Keeping one direction of a positive remainder for a well between two plateaus

(a) A particle on the line has H = −d²/dx² + V with V = 8 tanh⁴x + tanh²x − tanh x (ħ²/2m = 1). E₀ is its lowest energy. Compare V with a solvable potential, then improve that bound by the Cauchy–Schwarz inequality.
(b) As in (a), with V = 12 tanh⁴x + tanh²x − tanh x.
(c) As in (a), with V = 60 tanh⁴x + tanh²x − tanh x.

Bounds are rounded outwards (lower ones down, upper ones up). Percentages come from the rounded numbers as printed.

(a) Put t = tanh x ∈ (−1, 1), so that t′ = 1 − t² and V = 8t⁴ + t² − t, which tends to 10 on the left and 8 on the right.

With the Rosen–Morse potential V₀ = 6t² − t, H₀ has levels eₙ = 6 − (2 − n)² − (1/4)/(2 − n)² while 2 − n > √2/2, and a continuum from 5. It has φ = e^(x/4) sech²x at energy e₀ = 31/16 and a gap Δ = 45/16 above it. The remainder P = V − V₀ + 25/32 is nonnegative,
  V − V₀ + 25/32 = 8t⁴ − 5t² + 25/32 = 8(t² − 5/16)² ≥ 0
and dropping it gives E₀ ≥ 31/16 − 25/32 = 37/32.

Keep instead P ≥ |Pφ⟩⟨Pφ|/⟨P⟩ and H₀ ≥ e₀ + Δ(1 − |φ⟩⟨φ|). Their sum exceeds e₀ by at least the lower eigenvalue δ of a 2 × 2 matrix on the span of φ and Pφ, with trace Δ + ⟨P²⟩/⟨P⟩ and determinant Δ⟨P⟩. Averaging over the normalized φ², (n + 4)⟨tⁿ⁺¹⟩ = n⟨tⁿ⁻¹⟩ + (1/2)⟨tⁿ⟩, so ⟨t²⟩ = 17/80, ⟨t⁴⟩ = 61/640, ⟨t⁶⟩ = 225/4096 and ⟨t⁸⟩ = 5907/163840. Then
  ⟨P⟩ = ⟨8t⁴ − 5t² + 25/32⟩ = 61/80 − 17/16 + 25/32 = 77/160
  ⟨P²⟩ = ⟨64t⁸ − 80t⁶ + 75t⁴/2 − 125t²/16 + 625/1024⟩ = 5907/2560 − 1125/256 + 915/256 − 425/256 + 625/1024 = 2239/5120
  trace = 45/16 + (2239/5120)/(77/160) = 9169/2464 and determinant = 693/512
so E₀ ≥ 37/32 + δ = 37/32 + 9169/4928 − √((9169/4928)² − 693/512) > 1.564. From above, φ itself gives E₀ ≤ 37/32 + 77/160 = 131/80 < 1.638.

So 1.564 ≤ E₀ ≤ 1.638, a gap of 4.2% of the zero-point energy (1.77). Numerically (uncertified) E₀ ≈ 1.6156. On the same scale the lower bounds 1.156 and 1.564 miss it by 26% and 2.9%, and the upper by 1.3%. The projection recovers 89% of what dropping P lost.

(b) Put t = tanh x ∈ (−1, 1), so that t′ = 1 − t² and V = 12t⁴ + t² − t, which tends to 14 on the left and 12 on the right.

With the Rosen–Morse potential V₀ = 35t²/4, H₀ has levels eₙ = 35/4 − (5/2 − n)² while 5/2 − n > 0, and a continuum from 35/4. It has φ = (sech x)^(5/2) at energy e₀ = 5/2 and a gap Δ = 4 above it. The remainder P = V − V₀ + 15/8 is nonnegative,
  V − V₀ + 15/8 = 12t⁴ − 31t²/4 − t + 15/8 = 12(t² − 7/20)² + (13/20)(t − 10/13)² + 53/2600 ≥ 0
and dropping it gives E₀ ≥ 5/2 − 15/8 = 5/8.

Averaging over the normalized φ², (n + 5)⟨tⁿ⁺¹⟩ = n⟨tⁿ⁻¹⟩, so ⟨t⟩ = 0, ⟨t²⟩ = 1/6, ⟨t³⟩ = 0, ⟨t⁴⟩ = 1/16, ⟨t⁵⟩ = 0, ⟨t⁶⟩ = 1/32 and ⟨t⁸⟩ = 7/384. Then
  ⟨P⟩ = ⟨12t⁴ − 31t²/4 − t + 15/8⟩ = 3/4 − 31/24 + 15/8 = 4/3
  ⟨P²⟩ = ⟨144t⁸ − 186t⁶ − 24t⁵ + 1681t⁴/16 + 31t³/2 − 449t²/16 − 15t/4 + 225/64⟩ = 21/8 − 93/16 + 1681/256 − 449/96 + 225/64 = 1703/768
  trace = 4 + (1703/768)/(4/3) = 5799/1024 and determinant = 16/3
so E₀ ≥ 5/8 + δ = 5/8 + 5799/2048 − √((5799/2048)² − 16/3) > 1.818. From above, φ itself gives E₀ ≤ 5/8 + 4/3 = 47/24 < 1.959.

Take ψ = φ = e^(x/4) (sech x)^(5/2), so that ψ′/φ = 1/4 − 5t/2. Averaging over the normalized φ², (n + 5)⟨tⁿ⁺¹⟩ = n⟨tⁿ⁻¹⟩ + (1/2)⟨tⁿ⟩, so ⟨t⟩ = 1/10, ⟨t²⟩ = 7/40 and ⟨t⁴⟩ = 611/8960. Then
  kinetic = ⟨25t²/4 − 5t/4 + 1/16⟩ = 35/32 − 1/8 + 1/16 = 33/32
  potential = ⟨12t⁴ + t² − t⟩ = 1833/2240 + 7/40 − 1/10 = 2001/2240
and E₀ ≤ 33/32 + 2001/2240 = 4311/2240 < 1.925.

So 1.818 ≤ E₀ ≤ 1.925, a gap of 5.2% of the zero-point energy (2.05). Numerically (uncertified) E₀ ≈ 1.9032. On the same scale the lower bounds 0.625 and 1.818 miss it by 62% and 4.2%, and the upper bounds 1.959 and 1.925 by 2.7% and 1.1%. The projection recovers 93% of what dropping P lost.

(c) Put t = tanh x ∈ (−1, 1), so that t′ = 1 − t² and V = 60t⁴ + t² − t, which tends to 62 on the left and 60 on the right.

With the Rosen–Morse potential V₀ = 30t², H₀ has levels eₙ = 30 − (5 − n)² while 5 − n > 0, and a continuum from 30. It has φ = sech⁵x at energy e₀ = 5 and a gap Δ = 9 above it. The remainder P = V − V₀ + 4 is nonnegative,
  V − V₀ + 4 = 60t⁴ − 29t² − t + 4 = (t − 1/2)²[60(t + 1/2)² + 1] ≥ 0
and dropping it gives E₀ ≥ 5 − 4 = 1.

Averaging over the normalized φ², (n + 10)⟨tⁿ⁺¹⟩ = n⟨tⁿ⁻¹⟩, so ⟨t⟩ = 0, ⟨t²⟩ = 1/11, ⟨t³⟩ = 0, ⟨t⁴⟩ = 3/143, ⟨t⁵⟩ = 0, ⟨t⁶⟩ = 1/143 and ⟨t⁸⟩ = 7/2431. Then
  ⟨P⟩ = ⟨60t⁴ − 29t² − t + 4⟩ = 180/143 − 29/11 + 4 = 375/143
  ⟨P²⟩ = ⟨3600t⁸ − 3480t⁶ − 120t⁵ + 1321t⁴ + 58t³ − 231t² − 8t + 16⟩ = 25200/2431 − 3480/143 + 3963/143 − 21 + 16 = 21256/2431
  trace = 9 + (21256/2431)/(375/143) = 78631/6375 and determinant = 3375/143
so E₀ ≥ 1 + δ = 1 + 78631/12750 − √((78631/12750)² − 3375/143) > 3.368. From above, φ itself gives E₀ ≤ 1 + 375/143 = 518/143 < 3.623.

So 3.368 ≤ E₀ ≤ 3.623, a gap of 7.0% of the zero-point energy (3.66). Numerically (uncertified) E₀ ≈ 3.5586. On the same scale the lower bounds 1.000 and 3.368 miss it by 70% and 5.2%, and the upper by 1.8%. The projection recovers 93% of what dropping P lost.